Ising model on the triangles-in-kagome lattice, with J₁, J₁′, J₂, J₂′ and J₃

The infinite triangles-in-kagome lattice has sites (2,0), (0,2), (2,2) of type A and (−1,−1), (2,−1), (1,1), (2,1), (−1,2), (1,2) of type B, repeated with periods (4,0) and (0,4), with metric R² = x² + xy + y². Each site has a spin σ = ±1, and H = Σ J σᵢσⱼ, counting each pair once, with couplings labelled by symmetry class.

class | R² | example | pairs per site
1 | 1 | (2,0) to (1,1), A–B | 4/3
1′ | 1 | (1,1) to (2,1), B–B | 2/3
2 | 3 | (2,0) to (1,2), A–B | 2/3
2′ | 3 | (2,−1) to (1,1), B–B | 2/3
3 | 4 | (2,0) to (0,2), A–A | 2/3

Bound the ground-state energy per site, E₀, for (J₁, J₁′, J₂, J₂′, J₃) = (4, 1, −1, −2, 2), (−20, −16, 22, −3, 20), (5, 3, 5, 5, 2) and (8, −3, 8, 9, 4).

With spatial averages C = ⟨σᵢσⱼ⟩, the energy per site is E = (4/3)J₁C₁ + (2/3)J₁′C₁′ + (2/3)J₂C₂ + (2/3)J₂′C₂′ + (2/3)J₃C₃. An inequality that holds in every state of a small cluster can be averaged over all the cluster's symmetry images. That makes it a linear constraint on these moments in any configuration, periodic or not. Below, a, b, c, … are the values on a cluster's sites, in order, and brackets give the classes of their pairs. Each step adds a constraint that the last optimum violates, and minimizes E again. The steps were picked from a wider search, with the final certificate known.

For (4, 1, −1, −2, 2), E = (16/3)C₁ + (2/3)C₁′ − (2/3)C₂ − (4/3)C₂′ + (4/3)C₃. Term by term, E ≥ −28/3 at the moments (C₁, C₁′, C₂, C₂′, C₃) = (−1, −1, 1, 1, −1).
On the straight row a (2,0), b (1,1), c (0,2) [ab, bc in class 1; ac in 3], ⟨(a+b+c)²⟩ = 3 + 4C₁ + 2C₃ ≥ 1, as the sum is odd, so L₁ = 1 + 2C₁ + C₃ ≥ 0. It was −2 at the last optimum; now linear programming gives E ≥ −20/3 at (−1, −1, 1, 1, 1).
On the equilateral triangle a (2,0), b (1,1), c (2,1) [ab, ac in 1; bc in 1′], (a+b+c)² ≥ 1 gives L₂ = 1 + 2C₁ + C₁′ ≥ 0. It was −2; now E ≥ −16/3 at (−1, 1, 1, 1, 1).
On (2,0), (1,1), (1,2) [ab in 1; bc in 1′; ac in 2], (a+b−c)² ≥ 1 gives L₃ = 1 + C₁ − C₁′ − C₂ ≥ 0. It was −2; now E ≥ −40/9 at (−1/3, −1/3, 1, 1, −1/3).
The certificate is E + 40/9 = (4/3)L₁ + (10/9)L₂ + (4/9)L₃ + (2/9)(1 − C₂) + (4/3)(1 − C₂′), in which no term is negative. From above, a search of periodic cells suggests σ = −1 only where x − y ≡ 0 mod 3 (27-site cell). Per cell 24 of 36, 12 of 18, 0 of 18, 0 of 18 and 12 of 18 pairs are antiparallel, which matches the optimum, so E₀ = −40/9.
Relative to the ordering energy (a uniformly random configuration’s energy minus this one’s), 40/9, the gap went 110%, 50%, 20%, 0, and dropping one constraint reopens it to 50% (L₁), 50% (L₂) or 20% (L₃). For general couplings the multipliers are 2J₃/3 on L₁, (4J₁ + 2J₁′ − 4J₃)/9 on L₂, (4J₁ − 4J₁′ − 4J₃)/9 on L₃, (4J₁′ + 4J₃ − 4J₁ − 6J₂)/9 on (1 − C₂) and −2J₂′/3 on (1 − C₂′). Varying J₂ alone, the proof holds for J₂ ≤ −2/3. Above −2/3 the structure is beaten by σ = −1 on type A and σ = +1 on type B, with moments (−1, 1, −1, 1, 1).

For (−20, −16, 22, −3, 20), E = −(80/3)C₁ − (32/3)C₁′ + (44/3)C₂ − 2C₂′ + (40/3)C₃. With L₁ to L₃, E ≥ −202/3 at (1, 1, −1, 1, −1).
On the sites of L₁, (a−b+c)² ≥ 1 gives L₄ = 1 − 2C₁ + C₃ ≥ 0. It was −2; now E ≥ −122/3 at (1, 1, −1, 1, 1).
On the sites of L₃, (a−b+c)² ≥ 1 gives L₅ = 1 − C₁ − C₁′ + C₂ ≥ 0. It was −2; now E ≥ −30 at (0, 0, −1, 1, −1).
On (2,0), (2,1), (0,2) [ab in 1; bc in 2; ac in 3], (a+b+c)² ≥ 1 gives L₆ = 1 + C₁ + C₂ + C₃ ≥ 0. It was −1; now E ≥ −238/9 at (1/3, −1/3, −1, 1, −1/3).
The certificate is E + 238/9 = (88/9)L₄ + (32/3)L₅ + (32/9)L₆ + (4/9)(1 + C₂) + 2(1 − C₂′). Take σ = −1 only at (0,−2), (1,−2), (2,−2), (2,−1), (−2,0), (2,0), (−2,1), (1,1), (−2,2), (−1,2), (0,2), (3,3), with periods (4,4), (−4,8) (27-site cell). Per cell 12 of 36, 12 of 18, 18 of 18, 0 of 18 and 12 of 18 pairs are antiparallel, which matches the optimum, so E₀ = −238/9.
Relative to the ordering energy, 238/9, the gap went 155%, 54%, 13%, 0, and dropping one constraint reopens it to 74% (L₄), 54% (L₅) or 13% (L₆). The simpler choice of σ = −1 only where y ≡ 2 mod 4 (9-site cell) has moments (1/3, −1/3, −1, −1/3, −1/3), so the certificate's nonzero term is 1 − C₂′ = 4/3, and it lies 2·(4/3) = 8/3 above the lower bound.

For (5, 3, 5, 5, 2), E = (20/3)C₁ + 2C₁′ + (10/3)C₂ + (10/3)C₂′ + (4/3)C₃. With L₁ to L₆, E ≥ −10 at (−1, 1, −1, −1, 1).
On (2,−1), (2,0), (1,1) [ab, bc in 1; ac in 2′], (a+b+c)² ≥ 1 gives L₇ = 1 + 2C₁ + C₂′ ≥ 0. It was −2; now E ≥ −26/3 at (0, −1, −1, −1, 0).
On the sites of L₃, (a+b+c)² ≥ 1 gives L₈ = 1 + C₁ + C₁′ + C₂ ≥ 0. It was −1; now E ≥ −20/3 at (0, −1, 0, −1, −1).
On a (2,0), b (1,1), c (2,1), d (0,2), e (2,2) [ab, ac, bd, ce in 1; bc in 1′; be, cd in 2; ad, ae, de in 3], ⟨(a+b+c+d+e)²⟩ = 5 + 8C₁ + 2C₁′ + 4C₂ + 6C₃ ≥ 1, so L₉ = 2 + 4C₁ + C₁′ + 2C₂ + 3C₃ ≥ 0. It was −2, but (0, 0, −1, −1, 0) still reaches −20/3.
On a (2,0), b (3,−2), c (2,−3), d (0,−2), e (−2,−1), f (−3,1), g (−2,2), k (−1,3), l (1,2) [ab, cd, de, fg, gk, la in 2; bc, ef, kl in 2′], one of a ≠ b, b ≠ c, c ≠ d, d ≠ e, e ≠ f, f ≠ g, g ≠ k, k ≠ l, l ≠ a must fail. Their failure rates obey 6(1 + C₂)/2 + 3(1 + C₂′)/2 ≥ 1, or L₁₀ = 7 + 6C₂ + 3C₂′ ≥ 0. It was −2; now E ≥ −172/27 at (0, −1/3, −2/3, −1, −1/9).
On a (2,0), b (1,1), c (2,1), d (0,2), e (1,2) [ab, ac, bd, de in 1; bc, be, ce in 1′; ae, cd in 2; ad in 3], ⟨(a+b+c+d+e)²⟩ = 5 + 8C₁ + 6C₁′ + 4C₂ + 2C₃ ≥ 1, so L₁₁ = 2 + 4C₁ + 3C₁′ + 2C₂ + C₃ ≥ 0. It was −4/9; now E ≥ −55/9 at (0, −1/6, −2/3, −1, −1/6).
The certificate is E + 55/9 = (5/3)L₇ + (1/4)L₉ + (5/18)L₁₀ + (7/12)L₁₁ + (5/6)(1 + C₂′). Take σ = −1 only at (2,−3), (−1,−2), (0,−2), (1,−2), (4,−2), (3,−1), (6,−1), (2,0), (6,0), (−3,1), (−2,1), (1,1), (6,1), (−3,2), (0,2), (3,2), (6,2), (−1,3), (2,3), (3,3), (6,3), (−2,4), (−3,5), (−1,6), (1,6), (2,6), with periods (8,−8), (4,8) (54-site cell). Per cell 36 of 72, 20 of 36, 30 of 36, 36 of 36 and 20 of 36 pairs are antiparallel, and the moments are (0, −1/9, −2/3, −1, −1/9), so −55/9 ≤ E₀ ≤ −160/27. The gap, (1/4)·(2/9) + (7/12)·(2/9) = 5/27, comes from L₉ = 2/9 and L₁₁ = 2/9. The search did not close it.
Relative to the ordering energy, 160/27, the gap went 69%, 46%, 13%, 13%, 7.5%, 3.1%, and dropping one constraint widens it to 50% (L₇), 5.0% (L₉), 13% (L₁₀) or 7.5% (L₁₁). The simpler choice of σ = +1 only where y ≡ 1, 3, 6 mod 8 (18-site cell) has moments (0, −1/3, −2/3, −1, 1/3), so the certificate's nonzero term is L₉ = 4/3, and it lies (1/4)·(4/3) = 1/3 above the lower bound.

For (8, −3, 8, 9, 4), E = (32/3)C₁ − 2C₁′ + (16/3)C₂ + 6C₂′ + (8/3)C₃. With L₁ to L₁₁, E ≥ −100/9 at (0, 1/3, −2/3, −1, −1/3).
The certificate is E + 100/9 = 2L₅ + (8/3)L₆ + 5L₇ + (1/9)L₁₀ + (2/3)(1 + C₂′). Take σ = −1 only at (0,−6), (1,−6), (2,−4), (1,−3), (2,−3), (2,−1), (3,−1), (2,0), (0,2), (3,2), (2,3), (3,3), (0,6), (1,6), (2,6), (3,6), (1,9), (2,9), with periods (4,0), (−8,16) (36-site cell). Per cell 24 of 48, 8 of 24, 20 of 24, 24 of 24 and 16 of 24 pairs are antiparallel, which matches the optimum, so E₀ = −100/9.
Relative to the ordering energy, 100/9, dropping one constraint reopens the gap to 12% (L₅), 67% (L₇) or 2.0% (L₁₀). Dropping just L₆ costs nothing. For general couplings the multipliers are −2J₁′/3 on L₅, 2J₃/3 on L₆, (2J₁ − J₁′ − J₃)/3 on L₇, (J₁′ + J₂ − J₃)/9 on L₁₀ and (2J₂′ + 2J₃ − 2J₁ − J₂)/3 on (1 + C₂′). Varying J₃ alone, the proof holds for 3 ≤ J₃ ≤ 5. Below 3 the structure is beaten by σ = −1 only at (1,−2), (2,−1), (3,−1), (2,0), (0,2), (2,2), (3,2), (1,5), (2,5), with periods (4,0), (−4,8) (18-site cell), with moments (−1/3, 1/3, −1, −1/3, 1/3).

The searches whose results were kept took 0.07 s, with candidate clusters and inequalities already listed.